Spectral gap of a quantum graph with 13 vertices and 17 wires

The wires are BC, CK, EF, EG, FJ of length 1; AB, CJ, IM of length 2; AD, AG, BE, DF, DG, FH, HI, HL, IJ of length 4. The Hamiltonian is −d²/dx², with ψ continuous and outgoing slopes that add up to zero at each vertex, so λ₁ = 0. Bound the gap λ₂. Then enclose the next levels.

Bounds are rounded outwards (lower ones down, upper ones up). Percentages and ratios come from the printed bounds.

Cutting CK, HL or IM disconnects the graph, so rearrangement compares it only with an interval of the same length 47 (Nicaise): λ₂ ≥ π²/2209 ≥ 0.00446.

From above, take ψ linear on each wire, with A = −5, B = −4, C = −3, D = −5, E = −3, F = −1, G = −4, H = 8, I = 7, J = 0, K = −3, L = 11, M = 7.

wire | ℓ | ∫ψ′² | ∫ψ | ∫ψ²
AB | 2 | 1/2 | −9 | 122/3
AD | 4 | 0 | −20 | 100
AG | 4 | 1/4 | −18 | 244/3
BC | 1 | 1 | −7/2 | 37/3
BE | 4 | 1/4 | −14 | 148/3
CJ | 2 | 9/2 | −3 | 6
CK | 1 | 0 | −3 | 9
DF | 4 | 4 | −12 | 124/3
DG | 4 | 1/4 | −18 | 244/3
EF | 1 | 4 | −2 | 13/3
EG | 1 | 1 | −7/2 | 37/3
FH | 4 | 81/4 | 14 | 76
FJ | 1 | 1 | −1/2 | 1/3
HI | 4 | 1/4 | 30 | 676/3
HL | 4 | 9/4 | 38 | 364
IJ | 4 | 49/4 | 14 | 196/3
IM | 2 | 0 | 14 | 98
all | 47 | 207/4 | 7/2 | 1267

With its mean removed, λ₂ ≤ (207/4)/(1267 − (7/2)²/47) = 9729/238147 ≤ 0.04086.

On all such functions, ∫ψ′² − 0.039∫ψ² has the diagonal (0.87, 1.659, 2.448, 0.594, 2.172, 2.37, 1.383, 0.594, 0.87, 1.659, 0.987, 0.198, 0.474) and the off-diagonals −1.0065 for ℓ = 1, −0.513 for ℓ = 2 and −0.276 for ℓ = 4. Of its pivots 0.870, 1.36, 1.70, 0.478, 2.09, 1.70, 0.027, −0.030, 3.40, 62.3, 0.746, 0.057, 0.029, one is negative, so these functions' gap exceeds 0.039. The rest of a general ψ vanishes at the vertices, adds its energy without a cross term, and costs at least π²/16. By Cauchy–Schwarz, 1/λ₂ ≤ 1/0.039 + 16/π², so λ₂ ≥ 0.03668. Dividing the wires into equal elements, the same two arguments give:

length | nodes | lower | upper | width/upper | time
1 | 43 | 0.03855 | 0.03871 | 0.41% | 8 ms
1/2 | 90 | 0.038571 | 0.038610 | 0.10% | 10 ms
1/4 | 184 | 0.0385769 | 0.0385864 | 0.025% | 20 ms
1/8 | 372 | 0.0385781 | 0.0385806 | 0.0065% | 0.1 s

On a wire of length ℓ, a solution of energy k² is fixed by its end values, which allows an exact count. The number of levels below k² is Σ⌊kℓ/π⌋ plus the number of negative Gaussian pivots of the vertex matrix with diagonal Σ cot kℓ and off-diagonals −1/sin kℓ.

Here every kℓ is below π, so only the pivots count.

k | pivots, A to M | count
0.19641 | 4.41, 6.89, 8.65, 2.40, 10.6, 8.60, −0.021, 23.2, 4.33, 59.3, 3.66, 0.258, 0.00023 | 1
0.19642 | 4.41, 6.89, 8.65, 2.40, 10.6, 8.60, −0.021, 22.7, 4.32, 59.1, 3.66, 0.258, −0.00029 | 2

The count alone gives 0.0385768 ≤ λ₂ ≤ 0.0385809, and its lower bound is 8.6 times the first one. The elements' best lower and upper bounds are sharper, so in all 0.0385781 ≤ λ₂ ≤ 0.0385806.

The same count encloses the next levels, here beside Friedlander's lower bound (nπ/94)² and the levels ((n − 1)π/47)² of an interval, which are no bound in general.

n | Friedlander | interval | lower | upper
3 | 0.0100 | 0.0179 | 0.1004 | 0.1005
4 | 0.0178 | 0.0402 | 0.1630 | 0.1631
5 | 0.0279 | 0.0715 | 0.2201 | 0.2202
6 | 0.0402 | 0.112 | 0.2848 | 0.2849
7 | 0.0547 | 0.161 | 0.3136 | 0.3137
8 | 0.0714 | 0.219 | 0.3990 | 0.3991
9 | 0.0904 | 0.286 | 0.4765 | 0.4766
10 | 0.111 | 0.362 | 0.5795 | 0.5796
11 | 0.135 | 0.447 | 0.6168 | 0.6169
12 | 0.160 | 0.541 | 0.8260 | 0.8261